A one-dimensional mixture of two Bose gases and two Fermi gases with contact repulsion

Spinless particles fill an infinite line, with ħ = 1, total density 1 and pair potentials λc δ(x − x′). We bound the ground-state energy per particle, E, at λ = 0.05, 0.1, 1 and 2.

Species | Density | Mass | c with A | c with B | c with C | c with D
A (boson) | 0.2 | 1 | 4 | 4 | 0 | 2
B (boson) | 0.2 | 1 | 4 | 4 | 2 | 3
C (fermion) | 0.4 | 2 | 0 | 2 | – | 2
D (fermion) | 0.2 | 1.25 | 2 | 3 | 2 | –

Bounds on E and e(γ) are rounded outwards (lower ones down, upper ones up). Gaps come from the printed numbers.

A Lieb–Liniger gas of density n, inverse mass μ and coupling g has the energy density μn³e(γ)/2, with γ = g/(μn). Here e rises from γ at weak coupling to π²/3, and is enclosed from its integral equation, at the unrounded γ. The lowest state of any symmetry is bosonic, so this is a lower bound for any set of species that share μ and g. Split H into such pieces, where the μ's of those that hold a species add to at most its 1/mass, and the g's of those that hold a pair to at most its λc. The pieces' energies add to a lower bound. Like fermions never meet, so their coupling counts as ∞.

λ | Piece | n | μ | g | γ | e(γ) ≥ | Energy
0.05 | ABD | 0.6 | 0.094 | 0.05 | 0.887 | 0.5823 | 0.00591
0.05 | BCD | 0.8 | 0.05 | 0.1 | 2.50 | 1.211 | 0.01550
0.05 | AB | 0.4 | 0.59 | 0.05 | 0.212 | 0.1733 | 0.00327
0.05 | AD | 0.4 | 0.054 | 0.05 | 2.31 | 1.154 | 0.00199
0.05 | A | 0.2 | 0.262 | 0.05 | 0.954 | 0.6165 | 0.00065
0.05 | C | 0.4 | 0.45 | ∞ | ∞ | 3.289 | 0.04736
0.05 | D | 0.2 | 0.602 | ∞ | ∞ | 3.289 | 0.00792
So E ≥ 0.0826. Unused coupling: AB 0.1.
0.1 | ABD | 0.6 | 0.17 | 0.1 | 0.980 | 0.62951 | 0.01156
0.1 | BCD | 0.8 | 0.1 | 0.2 | 2.50 | 1.2117 | 0.03102
0.1 | AB | 0.4 | 0.52 | 0.1 | 0.481 | 0.35411 | 0.00589
0.1 | AD | 0.4 | 0.1 | 0.1 | 2.50 | 1.2117 | 0.00388
0.1 | A | 0.2 | 0.21 | 0.1 | 2.38 | 1.1753 | 0.00099
0.1 | C | 0.4 | 0.4 | ∞ | ∞ | 3.2898 | 0.04211
0.1 | D | 0.2 | 0.43 | ∞ | ∞ | 3.2898 | 0.00566
So E ≥ 0.1011. Unused coupling: AB 0.2.
1 | ABD | 0.6 | 0.26 | 1 | 6.41 | 1.972 | 0.0554
1 | BCD | 0.8 | 0.5 | 2 | 5.00 | 1.768 | 0.2263
1 | AB | 0.4 | 0.24 | 1 | 10.4 | 2.339 | 0.0180
1 | AD | 0.4 | 0.04 | 0.59 | 36.9 | 2.961 | 0.0038
1 | A | 0.2 | 0.46 | 1.41 | 15.3 | 2.584 | 0.0048
So E ≥ 0.308. Unused coupling: AB 2, AD 0.41.
2 | ABD | 0.6 | 0.3 | 2 | 11.1 | 2.383 | 0.0772
2 | BCD | 0.8 | 0.5 | 4 | 10.0 | 2.310 | 0.2957
2 | AB | 0.4 | 0.2 | 2 | 25.0 | 2.823 | 0.0181
2 | A | 0.2 | 0.5 | 4 | 40.0 | 2.984 | 0.0060
So E ≥ 0.397. Unused coupling: AB 4, AD 2.

From above, a group of species shares one Lieb–Liniger wavefunction, with μ averaged over its particles and g over its pairs. Groups that overlap are independent, and add the mean field λc n n′ for each two of their species. Separate domains divide the line; n is then the density inside one, and its energy is weighted by its share.

λ | Group | Domain (share) | n | μ | g | γ | e(γ) ≤ | Energy
0.05 | AB | 1 (1) | 0.4 | 1 | 0.2 | 0.500 | 0.3660 | 0.01171
0.05 | C | 1 (1) | 0.4 | 0.5 | ∞ | ∞ | 3.290 | 0.05264
0.05 | D | 1 (1) | 0.2 | 0.8 | ∞ | ∞ | 3.290 | 0.01053
Mean field adds 0.02600, so E ≤ 0.1009.
0.1 | AB | 1 (1) | 0.4 | 1 | 0.4 | 1.00 | 0.6393 | 0.02046
0.1 | C | 1 (1) | 0.4 | 0.5 | ∞ | ∞ | 3.290 | 0.05264
0.1 | D | 1 (1) | 0.2 | 0.8 | ∞ | ∞ | 3.290 | 0.01053
Mean field adds 0.05200, so E ≤ 0.1357.
1 | A | 1 (0.5) | 0.4 | 1 | 4 | 10.0 | 2.311 | 0.0370
1 | C | 1 (0.5) | 0.8 | 0.5 | ∞ | ∞ | 3.290 | 0.2106
1 | B | 2 (0.22) | 10/11 | 1 | 4 | 4.40 | 1.664 | 0.1375
1 | D | 3 (0.28) | 5/7 | 0.8 | ∞ | ∞ | 3.290 | 0.1343
So E ≤ 0.520.
2 | A | 1 (0.49) | 20/49 | 1 | 8 | 19.6 | 2.715 | 0.0452
2 | C | 1 (0.49) | 40/49 | 0.5 | ∞ | ∞ | 3.290 | 0.2192
2 | B | 2 (0.24) | 5/6 | 1 | 8 | 9.60 | 2.282 | 0.1585
2 | D | 3 (0.27) | 20/27 | 0.8 | ∞ | ∞ | 3.290 | 0.1444
So E ≤ 0.568.

Method | λ = 0.05 | λ = 0.1 | λ = 1 | λ = 2
E ≥, pieces of one species (0.03 s per λ) | 0.0682 | 0.0715 | 0.084 | 0.087
E ≥, pieces of up to two species (0.07 s) | 0.0774 | 0.0902 | 0.214 | 0.250
E ≥, pieces of up to three species (0.1 s) | 0.0826 | 0.1011 | 0.308 | 0.397
E ≥, pieces of up to four species (0.1 s) | 0.0826 | 0.1011 | 0.308 | 0.397
E ≤, all independent | 0.1023 | 0.1396 | 0.765 | 1.448
E ≤, one group | 1.2502 | 1.2502 | 1.251 | 1.251
E ≤, all apart | 0.3853 | 0.4592 | 0.882 | 1.012
E ≤, best grouping | 0.1009 | 0.1357 | 0.520 | 0.568
best gap/upper bound | 18% | 25% | 41% | 30%